TE gap above band 1 of a hexagonal photonic crystal of round holes, with plane group p3

Light in the plane of an infinite crystal obeys −∇·(∇H/ε) = (2πν)² H, for the field perpendicular to the plane, where ν is 1 over the vacuum wavelength. The cell is spanned by two unit vectors 120° apart. With centres in fractional coordinates, ε = 1 in discs of radius 0.17 centred at (0.05, 0.8), (0.2, 1/4) and (3/4, 0.95); and ε = 12 elsewhere. Bound max ν₁(k) and min ν₂(k) over the Brillouin zone.

Bounds, including that on |k|, are rounded outwards (lower ones down, upper ones up). So are the percentages that bound gap/midgap, which come from the printed bounds on ν.

Wave vectors are listed in the reciprocal basis, so exp(2πi G·r) is periodic for integers G = (h, j), and |G|² = (4/3)[h² + hj + j²]. The discs fill f = 3×π×0.17²/(√3/2) ≈ 0.3145 of the cell. So 1/ε has mean 0.3716 and Fourier coefficients (11/12) × f F S, where F = 2J₁(x)/x at x = 2π|G| × radius, and S is the mean of exp(−2πi G·r) over the centres. These are the first few, with each entry calculated from unrounded values:

G | G² | x | F | S | coefficient
(1, 0) | 4/3 | 1.23 | 0.822 | 0.420 − 0.087i | 0.0995 − 0.0205i
(1, 1) | 4 | 2.14 | 0.528 | −0.224 + 0.484i | −0.0341 + 0.0737i
(2, 0) | 16/3 | 2.47 | 0.410 | −0.333 − 0.392i | −0.0394 − 0.0463i
(1, 2) | 28/3 | 3.26 | 0.144 | −0.495 + 0.856i | −0.0206 + 0.0357i
(2, 1) | 28/3 | 3.26 | 0.144 | −0.243 + 0.363i | −0.0101 + 0.0151i
(3, 0) | 12 | 3.70 | 0.029 | −0.074 − 0.407i | −0.0006 − 0.0034i
(2, 2) | 16 | 4.27 | −0.076 | −0.103 + 0.317i | 0.0023 − 0.0070i

Write [g] for a function's matrix in the kept plane waves. Ritz's method, with [1/ε], gives upper bounds. By Cauchy–Schwarz, multiplication by a positive g is at least the operator that is [1/g]⁻¹ on those waves and 0 on the rest. Apply that to g = 1/ε − 1/c, with a constant c > 12. The omitted waves then decouple and see ε = c. So replacing [1/ε] by 1/c + [1/g]⁻¹ gives lower bounds, so long as each omitted wave has |k + G|² ≥ cν².

For example, at k = (1/2, 0) keep the two waves with |k + G|² = 1/3, the next having 1. The better standing wave puts 0.3145 − 0.1108 of its squared gradient in the discs, so ν₁² ≤ (1/3)×(0.2037/1 + 0.7963/12), or ν₁ ≤ 0.301. For ν = 0.178, c ≈ 31.56, and the replacement's smaller eigenvalue is 1/c + 1/(0.2037×1.0327 + 0.7963×19.362) ≈ 0.09567, at least ν²/|k|² ≈ 0.09505. So ν₁ ≥ 0.178 there.

Symmetry and time reversal leave 1/6 of the zone, a triangle with corners Γ = (0, 0), K′ = (2/3, −1/3) and K = (1/3, 1/3). There |k| ≤ 0.6667, so c = (least omitted |G| − 0.6667)²/0.41², rounded down, serves up to ν = 0.41. The usual inverse rule, [ε]⁻¹, is the limit c → ∞, which has no such guarantee. Where a coarse search puts the edges:

waves | next G² | c | ν₁ at K′ | ν₂ at M = (1/2, 0) | ν₂ by the inverse rule | time
19 | 28/3 | 33.9 | [0.213, 0.247] | [0.221, 0.342] | 0.235 | 5 ms
61 | 76/3 | 113 | [0.217, 0.230] | [0.245, 0.304] | 0.248 | 12 ms
199 | 76 | 385 | [0.2186, 0.2243] | [0.249, 0.283] | 0.249 | 0.1 s
595 | 676/3 | 1224 | [0.2188, 0.2220] | [0.250, 0.265] | 0.250 | 2.0 s

With 595 waves, the symmetry points and corners have:

k | vacuum ν² | ν₁ | ν₂
Γ | 0, 4/3 (×6) | [0.000, 0.001] | [0.384, 0.393]
M = (1/2, 0) | 1/3 (×2) | [0.193, 0.198] | [0.250, 0.265]
K′ | 4/9 (×3) | [0.218, 0.222] | [0.271, 0.284]

The quadratic form is convex in k. So on a triangle, the top Ritz value in the centre's lowest state is greatest at a corner, and bounds ν₁ from above. Five triangles give ν₁ ≤ 0.290:

corners | its ν there
Γ, (1/3, −1/6), (1/6, 1/6) | 0.091, 0.160, 0.160
(1/6, 1/6), (1/3, −1/6), (1/3, 1/12) | 0.149, 0.163, 0.179
(1/6, 1/6), (1/3, 1/12), K | 0.157, 0.179, 0.270
(1/3, −1/6), (1/2, 0), K | 0.215, 0.218, 0.290
(1/3, −1/6), K′, (1/2, 0) | 0.181, 0.265, 0.235

For ν₂, take the lower-bound form, replace it by its tangent in k at the centre, and add a large penalty, of rank one, on its own lowest state there. The least eigenvalue is then at most ν₂², and concave in k, so it's least at a corner. Five triangles give ν₂ ≥ 0.183:

corners | its ν there
Γ, (1/3, −1/6), (1/6, 1/6) | 0.377, 0.309, 0.309
(1/6, 1/6), (1/3, −1/6), (1/3, 1/12) | 0.318, 0.309, 0.275
(1/6, 1/6), (1/3, 1/12), K | 0.318, 0.276, 0.224
(1/3, −1/6), (1/2, 0), K | 0.282, 0.233, 0.183
(1/3, −1/6), K′, (1/2, 0) | 0.308, 0.231, 0.218

Now bisect the worst cell repeatedly, each half keeping its parent's bound if that is better.

triangles | max ν₁ ≤ | min ν₂ ≥ | gap/midgap ≥ | time
1 + 1 | 0.318 | 0.044 | not proved | 1.4 s
5 + 5 | 0.290 | 0.183 | not proved | 8.7 s
20 + 20 | 0.228 | 0.244 | 6.7% | 39 s
80 + 80 | 0.222 | 0.250 | 11.8% | 180 s

So 0.222 < ν < 0.250 has no TE mode. Conversely ν₁ ≥ 0.2188 at K′ and ν₂ ≤ 0.265 at M = (1/2, 0), which encloses both edges and limits the ratio to 19.1%. Before rounding, the cutoff's uncertainty in those two levels makes up nearly all of the enclosures' combined width. Those two Ritz states hold 95% and 74% of their electric energy where ε = 12.

TM modes fill this gap: band 2 runs from below 0.206 at M = (1/2, 0) to above 0.342 at Γ.

With 301 waves and other sizes:

radius | max ν₁ | min ν₂
0.14 | [0.209, 0.214] | [0.215, 0.228]
0.16 | [0.215, 0.220] | [0.235, 0.254]
0.18 | [0.222, 0.228] | [0.266, 0.299]

Raising ε anywhere lowers every frequency, so 0.228 < ν < 0.235 stays free of TE modes even if each radius errs independently by up to 0.01.